Relaxation rate of a birth–death process with saturable gain

A count n = 0, 1, 2, … rises by one at rate b(n) = 3n + (n + 1)/(n + 7) (division + saturable gain) and falls by one at rate d(n) = 6n (decay). Bound the generator's gap Δ, with no cut-off on n.

Bounds are rounded outwards (lower ones down, upper ones up), and the constant B in Hardy's inequality is rounded up. Percentages come from the printed bounds.

For any observable f, the differences f(n+1) − f(n) decay under a tridiagonal matrix whose row n is −d(n), a(n) = b(n) + d(n+1), −b(n+1). Constants drop out, so its lowest level is Δ. A positive trial vector with successive ratios v(n) gives Chen's Barta-type bound Δ ≥ inf κ(n), κ = a(n) − d(n)/v(n−1) − b(n+1)v(n).
With v = 1, κ = (3n² + 45n + 162)/[(n + 7)(n + 8)], and runs 81/28, 35/12, 44/15, 162/55, 65/22, 77/26, …. Its least value is at n = 0, so Δ ≥ 81/28.

From π(n+1)/π(n) = b(n)/d(n+1), the equilibrium π runs 0.967, 0.023, 0.0062, 0.0022, …, with median 0. Hardy's inequality gives Δ ≥ 1/(4B), where B is the largest product of a tail's probability and the resistance Σ1/(πb) between it and the median. From the unrounded π, the largest is 0.0329 × 7.24 for n ≥ 1. So Δ ≥ 1/(4 × 0.239) ≥ 1.04.

To force κ ≥ x, take p(n) = b(n+1)v(n) from the pivots p(n) = a(n) − x − b(n)d(n)/p(n−1):
n | b | d | a | p at x = 2.91, rounded down | at 2.92, up
0 | 1/7 | 0 | 43/7 | 3.232 | 3.223
1 | 3.25 | 6 | 15.25 | 6.306 | 6.28
2 | 19/3 | 12 | 73/3 | 9.371 | 9.312
3 | 9.4 | 18 | 33.4 | 12.43 | 12.31
4 | 137/11 | 24 | 467/11 | 15.49 | 15.26
5 | 15.5 | 30 | 51.5 | 18.57 | 18.11
6 | 241/13 | 36 | 787/13 | – | 20.77
7 | 151/7 | 42 | 487/7 | – | 23.04
8 | 24.6 | 48 | 78.6 | – | 24.43
9 | 27.625 | 54 | 87.625 | – | 23.65
10 | 521/17 | 60 | 1643/17 | – | 15.98
11 | 101/3 | 66 | 317/3 | – | −36.3
As p(5) ≥ b(6), continue with v = 1. Then κ(6 + j) − 2.91 ≥ (9j² + 243j + 1038)/[100(j + 13)(j + 14)] ≥ 0, so Δ ≥ 2.91. The pivot −36.3 shows that a finite block has a level at or below 2.92, so Δ ≤ 2.92.

The same two tests, with x optimized:
pivots kept | tail v | Δ ≥ | Δ ≤ | width over the best upper bound | seconds
3 | 1 | 2.9062 | 3.68 | 27% | 0.08
6 | 1 | 2.9117 | 3.06 | 5.1% | 0.08
9 | 1 | 2.91272 | 2.942 | 1.0% | 0.09
12 | 1 | 2.91286 | 2.9180 | 0.18% | 0.09
15 | 1 | 2.91288 | 2.91375 | 0.030% | 0.09
18 | 1 | 2.91289 | 2.91303 | 0.0048% | 0.09
21 | 1 | 2.91289 | 2.91292 | 0.0010% | 0.08

So 2.91289 ≤ Δ ≤ 2.91292, a width of 0.0010% of the upper bound. Hardy reaches 36% of that bound, and v = 1 reaches 99%. The test function n has ⟨b⟩/Var n ≈ 0.295/0.101, about 1.00 times that bound (uncertified).